Quantum free energy of scalar vibrations on a three-dimensional net with coordination 5, 6 and 7 at T = 1/10

The infinite net has sites A, B and C in each cell (r₁,r₂,r₃). The bonds are A–A(0,0,1), A–B(1,0,0), A–C, A–C(0,0,−1), B–B(0,0,1), B–C, B–C(0,−1,0), B–C(0,0,−1), C–C(0,0,1) and their translates, where a bare letter means cell 0. Each site has one displacement u, with mass 1 and a pinning energy (1/2)u². Bonds have energy ½κ(u − u′)², with κ = 1 on every bond. With ħ and Boltzmann's constant 1, bound W, the excess of the quantum over the classical free energy per mode.

Bounds are rounded outwards (lower ones down, upper ones up), and the gaps between them come from the printed numbers.

W is the mean of g = T ln(sinh y/y), y = 5√x, over the eigenvalues x = ω² of D, the matrix of force constants. As a sum of T ln(1 + x/ν²) over Matsubara frequencies ν, g(x) has derivatives of alternating sign. The absolute entries of D map the site weights (1, 2, 2) to (14, 25, 28), at most 14 times as much, so x ≤ 14, and pinning gives x ≥ 1.

Summing the squares in a row of Dᵏ gives the diagonal of D²ᵏ.
At A, D²: 6² + 5×1² = 41; D⁴: 41² + 13² + 2×12² + 2×11² + 5×2² + 9×1² = 2409; D⁶: 305² + 139² + 2×120² + 2×100² + 4×37² + 36² + 21² + 4×18² + 4×15² + 12×3² + 4×2² + 18×1² = 170697.
At B, D²: 7² + 6×1² = 55; D⁴: 55² + 15² + 5×13² + 7×2² + 12×1² = 4135; D⁶: 465² + 183² + 2×140² + 3×139² + 2×42² + 2×40² + 2×37² + 36² + 4×19² + 6×18² + 2×15² + 16×3² + 3×2² + 18×1² = 361651.
At C, D²: 8² + 7×1² = 71; D⁴: 71² + 15² + 2×14² + 2×13² + 2×12² + 6×2² + 11×1² = 6319; D⁶: 661² + 183² + 2×165² + 2×139² + 2×120² + 2×42² + 2×40² + 2×37² + 21² + 4×20² + 6×18² + 16×3² + 5×2² + 18×1² = 605935.

For k = 0, 1, …, the moments mₖ = ⟨xᵏ⟩ begin 1, 7, 167/3, 477, 12863/3, 119531/3, 1138283/3, 11045447/3. The means of (14 − x)xᵏ begin 7, 127/3, 907/3, 7171/3, 60551/3, 535151/3. Those of (x − 1)xᵏ begin 6, 146/3, 1264/3, 11432/3, 35556, 339584, and with both factors 106/3, 260, 2088, 53380/3.

A Gauss, Radau or Lobatto rule replaces the spectrum by a few weighted nodes with the same moments up to order K, fixing none, one or both ends of x's range as nodes. The others are the roots of a polynomial that is orthogonal under the weight which vanishes at those ends. The rule integrates a Hermite interpolant of g, whose remainder has one sign, so rules with a node at 1 give lower bounds and the others upper bounds.
K = 1: Lobatto gives (7/13) g(1) + (6/13) g(14) ≈ 0.145 + 0.696, so W ≥ 0.841.
   Gauss gives g(7), so W ≤ 0.996.
K = 2: Radau gives (5/32) g(1) + (27/32) g(73/9) ≈ 0.042 + 0.919, so W ≥ 0.961.
   Radau gives (147/167) g(127/21) + (20/167) g(14) ≈ 0.8004 + 0.1807, so W ≤ 0.982.
K = 3: Lobatto gives 0.1110 g(1) + 0.8367 g(390/53) + (359/6864) g(14) ≈ 0.0299 + 0.8587 + 0.0789, so W ≥ 0.9675.
   Gauss, from the roots of 30x² − 393x + 1081, gives 0.41415 g(3.929) + 0.58585 g(9.171) ≈ 0.2868 + 0.6873, so W ≤ 0.9741.
K = 4: Radau, from the roots of 359x² − 5308x + 17844, gives 0.05214 g(1) + 0.48729 g(5.1683) + 0.46057 g(9.6172) ≈ 0.01406 + 0.40168 + 0.55597, so W ≥ 0.9717.
   Radau, from the roots of 1459x² − 17701x + 44034, gives 0.33553 g(3.494) + 0.648104 g(8.63852) + 0.016362 g(14) ≈ 0.21534 + 0.73333 + 0.02468, so W ≤ 0.9734.
K = 5: Lobatto, from the roots of 6948x² − 96545x + 299838, gives 0.04113 g(1) + 0.42113 g(4.6859) + 0.53081 g(9.2095) + 0.006930 g(14) ≈ 0.01109 + 0.32632 + 0.62428 + 0.01045, so W ≥ 0.97214.
   Gauss, from the roots of 2017x³ − 38841x² + 221798x − 352546, gives 0.18552807 g(2.650113) + 0.48081935 g(6.573903) + 0.33365258 g(10.0328) ≈ 0.0992519 + 0.4604169 + 0.4131214, so W ≤ 0.97280.
K = 6: Radau, from the roots of 41893x³ − 882708x² + 5730170x − 11099038, gives 0.022916 g(1) + 0.2507557 g(3.556721) + 0.45605 g(7.2757) + 0.2702778 g(10.23816) ≈ 0.006181 + 0.162806 + 0.464801 + 0.338737, so W ≥ 0.97252.
   Radau, from the roots of 337219x³ − 6184968x² + 33335645x − 49621828, gives 0.15706 g(2.4628) + 0.44586 g(6.1280) + 0.394896 g(9.75036) + 0.002187 g(14) ≈ 0.08000 + 0.40878 + 0.48065 + 0.00330, so W ≤ 0.97273.

Gaps are relative to the last row's midpoint, W ≈ 0.973, and some odd K are skipped.
K | W ≥ | W ≤ | gap/W
6 | 0.97252 | 0.97273 | 0.022%
7 | 0.972573 | 0.972660 | 0.0089%
8 | 0.972623 | 0.972652 | 0.0030%
10 | 0.9726356 | 0.9726404 | 0.00049%
12 | 0.97263749 | 0.97263837 | 9.0×10⁻⁵%
These rules and 16 exact moments took 0.1 s. The Wigner–Kirkwood series begins 35/12 − 4175/216 + 33125/126 − 40196875/9072 ≈ −4184, with growing terms. Over a range of T, K = 8 gives:
T | W ≥ | W ≤
2/5 | 0.556542 | 0.556543
1/5 | 0.788299 | 0.788307
1/10 | 0.972623 | 0.972652
1/20 | 1.099431 | 1.099474
1/40 | 1.180163 | 1.180213

The derivatives of √x and ln x alternate too, so the K = 12 rules put the zero-point energy per mode at 1.2955824 ≤ ⟨ω⟩/2 ≤ 1.2955848. Applied to T ln(2 sinh y), which includes the classical T ln(ω/T), they give the whole free energy per mode, 1.2955824 ≤ f ≤ 1.2955848.